Contact forces on a line: energy bounds for AAB, ABB and AABB with masses 1 : 6

Particles on a continuous line, at zero total momentum, have H = Σpᵢ²/2mᵢ − Σgᵢⱼ δ(xᵢ − xⱼ), with ħ = 1, masses m_A = 1 and m_B = 6, and couplings g_AA = 0, g_AB = 2 and g_BB = 1. Like particles are bosons. Bound the bottom E of the spectrum of AAB, ABB and AABB, and test its stability.

Bounds given as decimals are rounded outwards (lower ones down, upper ones up), and decimal values of ε down. Percentages come from the printed numbers.

Pairs. If the kinetic energy is shared out as Σaᵢⱼpᵢⱼ², with pᵢⱼ conjugate to xᵢ − xⱼ, each attractive pair contributes at least −g²/4a. With μ the reduced mass, the naive a = 1/[2μ(N − 1)], for N particles, drops the pairs' overall motion, and Hall and Post's a = (mᵢ + mⱼ)/(2μΣm) does not. Their optimized version also mixes spectators' momenta into each pᵢⱼ (particles are numbered alphabetically). Percentages are gaps to the best upper bound, relative to its size.
For AAB, the attractive pairs AB get a = 7/24 and E ≥ 2 × (−24/7) = −48/7 (100%), or a = 49/96 and E ≥ 2 × (−96/49) = −192/49 (14%). With p₁₃ = (p₁ − p₃)/2 − (161/376)p₂, the shares can be a = 0.5803, rounded down, and E ≥ −3.447 (0.29%).
For ABB, the attractive pairs AB and BB get a = (7/24, 1/12) and E ≥ 2 × (−24/7) − 3 = −69/7 (44%), or a = (49/156, 2/13) and E ≥ 2 × (−156/49) − 13/8 ≥ −7.993 (17%). With p₁₂ = (p₁ − p₂)/2 − (1/4)p₃ and p₂₃ = (p₂ − p₃)/2, the shares can be a = (0.35374, 0.12244), rounded down, and E ≥ −7.696 (13%).
For AABB, the attractive pairs AB and BB get a = (7/36, 1/18) and E ≥ 4 × (−36/7) − 9/2 = −351/14 (102%), or a = (7/24, 1/7) and E ≥ 4 × (−24/7) − 7/4 = −433/28 (24%). With p₁₃ = (p₁ − p₃)/2 − (13/36)p₂ − (7/24)p₄ and p₃₄ = (p₃ − p₄)/2, the shares can be a = (0.3368, 0.1081), rounded down, and E ≥ −14.19 (14%).

Orderings. Cut space into the orderings of the particles, and split each contact's g into shares y and y′ for the two orderings that meet there. In one ordering, give the particles numbers u that step up by y from left to right. Completing the squares |∂ᵢΨ + 2mᵢuᵢΨ|², with Σmu shifted to 0, absorbs those shares and leaves the energy ε = −2[Σmu² − (Σmu)²/Σm], so E ≥ min ε. One choice is y = g/2. Another is Barta's, 2mᵢuᵢ = −∂ᵢ ln ψ for ψ = exp(−Σκᵢⱼ|xᵢ − xⱼ|) with κ = μg, and then ε is ψ's local energy. Mirror images are counted together.
For AAB, κ = 0 (AA) and 12/7 (AB).
ordering | ε for y = g/2 | 2mu from ψ | its ε
AAB | −3 | −12/7, −12/7, 24/7 | −192/49
ABA | −4 | −12/7, 0, 12/7 | −144/49
Halving is limited by ABA, where u = (0, 1, 2) and E ≥ −2[10 − 8²/8] = −4 (16%). Barta's choice is limited by AAB, and gives E ≥ −192/49 (14%).
For ABB, κ = 12/7 (AB) and 3 (BB).
ordering | ε for y = g/2 | 2mu from ψ | its ε
ABB | −57/13 | −24/7, −9/7, 33/7 | −771/98
BAB | −24 | −33/7, 0, 33/7 | −363/98
Halving is limited by BAB, where u = (0, 1, 2) and E ≥ −2[25 − 13²/13] = −24 (251%). Barta's choice is limited by ABB, and gives E ≥ −771/98 (15%).
For AABB, κ = 0 (AA), 12/7 (AB) and 3 (BB).
ordering | ε for y = g/2 | 2mu from ψ | its ε
AABB | −48/7 | −24/7, −24/7, 3/7, 45/7 | −213/14
ABAB | −220/7 | −24/7, −3, 0, 45/7 | −141/14
ABBA | −31/4 | −24/7, −3, 3, 24/7 | −1299/98
BAAB | −24 | −45/7, 0, 0, 45/7 | −675/98
Halving is limited by ABAB, where u = (0, 1, 2, 3) and E ≥ −2[64 − 26²/14] = −220/7 (153%). Barta's choice is limited by AABB, and gives E ≥ −213/14 (22%).

Best shares. Maximizing min ε, with y + y′ ≥ g at each contact, is a convex problem, whose solution is rounded here. The last column compares its multipliers with the orderings' probabilities in the best one-term trial state, each rounded so that they add up to 1. For AAB:
ordering | y | ε | probability
AAB | 0, 1.072 | −3.448 | 0.536 / 0.522
ABA | 0.928, 0.928 | −3.445 | 0.464 / 0.478
So E ≥ −3.448, and with six decimals in y, E ≥ −3.4463 (0.27%, 0.05 s).
For ABB:
ordering | y | ε | probability
ABB | 1.463, 0.5 | −6.918 | 0.803 / 0.761
BAB | 0.537, 0.537 | −6.921 | 0.197 / 0.239
So E ≥ −6.921, and with six decimals in y, E ≥ −6.918 (1.2%, 0.01 s).
For AABB:
ordering | y | ε | probability
AABB | 0, 1.544, 0.5 | −12.54 | 0.354 / 0.320
ABAB | 1.277, 0.456, 0.589 | −12.54 | 0.272 / 0.298
ABBA | 1.411, 0.5, 1.411 | −12.54 | 0.322 / 0.311
BAAB | 0.723, 0, 0.723 | −12.55 | 0.052 / 0.071
So E ≥ −12.55, and with six decimals in y, E ≥ −12.54 (0.88%, 0.02 s).

Upper bounds. The state exp(−Σ c × gap between neighbours) is continuous if each rate c depends only on the two groups that the gap separates, and an ordering then has weight Π1/c, as does its mirror image.
For AAB, ψ has c = 12/7 (A|AB) and 24/7 (B|AA), and the weighted mean of its ε gives E ≤ −24/7. Rates (1.8, 3.3) give −3.4317, and a sum of six such terms gives −3.4369 (0.3 s).
For ABB, ψ has c = 24/7 (A|BB) and 33/7 (B|AB), and the weighted mean of its ε gives E ≤ −473/70. Rates (3.2, 5.1) give −6.813, and a sum of six such terms gives −6.835 (0.4 s).
For AABB, ψ has c = 24/7 (A|ABB), 45/7 (B|AAB), 48/7 (AA|BB) and 45/7 (AB|AB), and the weighted mean of its ε gives E ≤ −12.28. Rates (3.3, 6.9, 6.5, 7) give −12.39, and a sum of six such terms gives −12.43 (1.1 s).

Result. The same method bounds the fragments, whose energies are the break-up thresholds. For AAB, −3.4463 ≤ E ≤ −3.4369. The thresholds obey E(AB) ≥ −12/7 and E(AA) ≥ 0, so AAB is stable by at least 1.7. For ABB, −6.918 ≤ E ≤ −6.835. The thresholds obey E(AB) ≥ −12/7 and E(BB) ≥ −3/2, so ABB is stable by at least 5.1. For AABB, −12.54 ≤ E ≤ −12.43. The thresholds obey E(ABB) ≥ −6.92, E(AAB) ≥ −3.45, E(AB) + E(AB) ≥ −3.43 and E(BB) + E(AA) ≥ −1.50, so AABB is stable by at least 5.5.